SU(3) electrons at fillings 1/3, 4/5 and 7/3 of the n = 1 Landau level, in a square quantum well

Electrons with three degenerate flavours on the infinite plane are confined to the n = 1 Landau level, with ν particles per flux quantum. Lengths are in magnetic lengths ℓ, and energies in e²/ℓ. The heights z and z′ are averaged over the lowest subband of a well of width 4, with density ∝ sin²(πz/4). The pair potential is v(r) = ⟨1/√(r² + (z − z′)²)⟩, with transform v̂(k) = (2π/k)⟨exp(−k|z − z′|)⟩. The level's form factor is F = 1 − (1/2)x, with x = k². We bound ε, the least interaction energy per particle less the uniform mean field, over all flavour states, in this projected model.

Bounds are rounded outwards: lower ones and their terms down, and upper ones (the trial states' energies) up. Gaps and percentages come from the printed numbers.

The guiding centres Rⱼ have a structure factor s = ⟨|Σⱼ exp(ik·Rⱼ)|²⟩/N ≥ 0, averaged over angles and without the mean density's peak. Write x = k² and [f] = ∫s f exp(−x/2) dx. A particle has on average aₘ = 2ν − 2(−1)ᵐ + [Lₘ] ≥ 0 partners of relative angular momentum m, with Laguerre's Lₘ(x). Swapping a pair's flavours gives −(−1)ᵐ, so the SU(3) generators' structure factor, also nonnegative, has moments [Lₘ]′ = 16/3 − (4/3)aₘ for even m and −16/3 + (2/3)aₘ for odd m. Pairs of holes can't be negative in number either, so aₘ ≥ 16 − 24/ν for odd m and 8 − 12/ν for even m. With U = (1 − (1/2)x)² v̂/(4π), ε = ε₀ + [U]/2, where ε₀ = −½∫U exp(−x/2) dx = −0.28842, rounded down. Since s ≥ 0, any W ≤ U has [W] ≤ [U], and any Y ≥ 0 has [Y] ≥ 0. A certificate is a W whose moment the constraints bound from below. Interval arithmetic proves each inequality for all x > 0.

ν = 1/3.
W = (2/75)L₀ + 0.0253L₂ + 0.0058L₃ = 1733/30000 − 0.068x + 0.0427x²/2 − 0.0058x³/6 ≤ U
Y = 0.0001L₀ ≥ 0

x | 0.5 | 1 | 2.2 | 4 | 8.7 | 15
U | 0.2403 | 0.0637 | 0.0014 | 0.0807 | 0.4468 | 1.006
W | 0.0290 | 0.0102 | 0.0012 | 0.0655 | 0.4456 | 0.5790
Y | 0.0001 | 0.0001 | 0.0001 | 0.0001 | 0.0001 | 0.0001

So [W] − [Y]′ = 0.0918 − (1733/15000)ν + 0.0268a₀ + 0.0253a₂ + 0.0058a₃, and ε ≥ −0.28842 + 0.02664 = −0.26178.

ν = 4/5.
W = (3839/300000)L₀ − (1/150000)L₁ + (3899/300000)L₂ − (1/75000)L₄ + (19/75000)L₅ = 244/9375 − 0.0272x + 0.01545x²/2 − 0.00248x³/6 + (47/37500)x⁴/24 − (19/75000)x⁵/120 ≤ U
Y = 0.00001L₀ − 0.00001L₁ + 0.00001L₂ + 0.00001L₄ − 0.00001L₅ = 0.00001 − 0.00003x²/2 + 0.00006x³/6 − 0.00004x⁴/24 + 0.00001x⁵/120 ≥ 0

x | 0.5 | 1 | 1.9 | 2 | 4 | 8.3 | 15.2
U | 0.2403 | 0.0637 | 0.0004 | 0 | 0.0807 | 0.4127 | 1.024
W | 0.0143 | 0.0062 | 0.00003 | −0.00001 | 0.0256 | 0.2608 | 1.021
Y | 7×10⁻⁶ | 3×10⁻⁶ | 5×10⁻⁶ | 6×10⁻⁶ | 0.0001 | 0.0001 | 0.0103

So [W] − [Y]′ = 0.0508 − (488/9375)ν + 0.01281a₀ + 0.01301a₂ + 0.00026a₅, and ε ≥ −0.28842 + 0.00457 = −0.28385.

ν = 7/3.
W = 0.0219L₀ + 0.021L₂ + 0.003L₃ = 0.0459 − 0.051x + 0.03x²/2 − 0.003x³/6 ≤ U

x | 0.5 | 1 | 2.1 | 4 | 7 | 12.7
U | 0.2403 | 0.0637 | 0.0004 | 0.0807 | 0.3043 | 0.7983
W | 0.0241 | 0.0094 | 0.0003 | 0.0499 | 0.2524 | 0.7934

So [W] ≥ 0.00531 + 0.0219(a₀ − 20/7) + 0.021(a₂ − 20/7) + 0.003(a₃ − 40/7), and ε ≥ −0.28842 + 0.00265 = −0.28577.

Upper bounds come from Hartree–Fock states with full flavours and one partly filled. Uniform occupation f of a flavour gives its particles fε₀.

State | ν = 1/3 | ν = 4/5 | ν = 7/3
uniform occupation | −0.0961 | −0.2307 | −0.2609
stripes | −0.2239 (period 5.2) | −0.2659 (period 5.6) | −0.2792 (period 5.2)
triangular Wigner crystal | −0.2350 | −0.2729 (of holes) | −0.2808
triangular crystal of 2-particle bubbles | −0.2319 | −0.2637 (of holes) | −0.2803
triangular crystal of 3-particle bubbles | −0.2100 | – | −0.2772

Optimized lower bounds follow, first from the pair constraints up to a given m, and last with one group of them left out.

Constraints | ν = 1/3 | ν = 4/5 | ν = 7/3 | Time
s ≥ 0 alone | −0.2885 | −0.2885 | −0.2885 | –
m ≤ 1 | −0.2885 | −0.2885 | −0.2885 | 0.05 s
m ≤ 3 | −0.2614 | −0.2846 | −0.2858 | 0.06 s
m ≤ 5 | −0.2609 | −0.2838 | −0.2858 | 0.08 s
m ≤ 7 | −0.2607 | −0.2838 | −0.2858 | 0.1 s
m ≤ 11 | −0.2606 | −0.2837 | −0.2858 | 0.2 s
m ≤ 15 | −0.2605 | −0.2837 | −0.2858 | 0.2 s
m ≤ 19 | −0.2605 | −0.2837 | −0.2858 | 0.2 s
m ≤ 19 without aₘ ≥ 0 | −0.2885 | −0.2885 | −0.2858 | –
m ≤ 19 without the flavour channel | −0.2605 | −0.2837 | −0.2858 | –
m ≤ 19 without hole pairs | – | – | −0.2885 | –

With gaps relative to the best trial energy:
At ν = 1/3, −0.2605 ≤ ε ≤ −0.2350 (11%); at maximal polarization, the pair constraints of the one partly filled flavour give ε ≥ −0.2603.
At ν = 4/5, −0.2837 ≤ ε ≤ −0.2729 (4.0%); at maximal polarization, the pair constraints of the one partly filled flavour give ε ≥ −0.2769.
At ν = 7/3, −0.28577 ≤ ε ≤ −0.2808 (1.8%); at maximal polarization, the pair constraints of the one partly filled flavour give ε ≥ −0.2844.

The first amplitudes at the relaxations' optima are uncertified, and 0 means under 0.0005.

m | 0 | 1 | 2 | 3 | 4 | 5 | 6 | 7
pseudopotential Vₘ | 0.466 | 0.369 | 0.345 | 0.286 | 0.249 | 0.223 | 0.204 | 0.189
ν = 1/3: aₘ with pair constraints | 0 | 0.20 | 0 | 0 | 0 | 3.13 | 3.23 | 0
in the best trial state | 0 | 0.28 | 0 | 1.40 | 0 | 2.08 | 0 | 1.52
ν = 4/5: aₘ with pair constraints | 0 | 3.07 | 0 | 0.93 | 4.29 | 0 | 0 | 4.83
in the best trial state | 0 | 3.00 | 0 | 3.04 | 0 | 3.18 | 0 | 3.35
ν = 7/3: aₘ with pair constraints | 2.86 | 6.39 | 2.86 | 5.71 | 3.82 | 6.41 | 2.86 | 5.71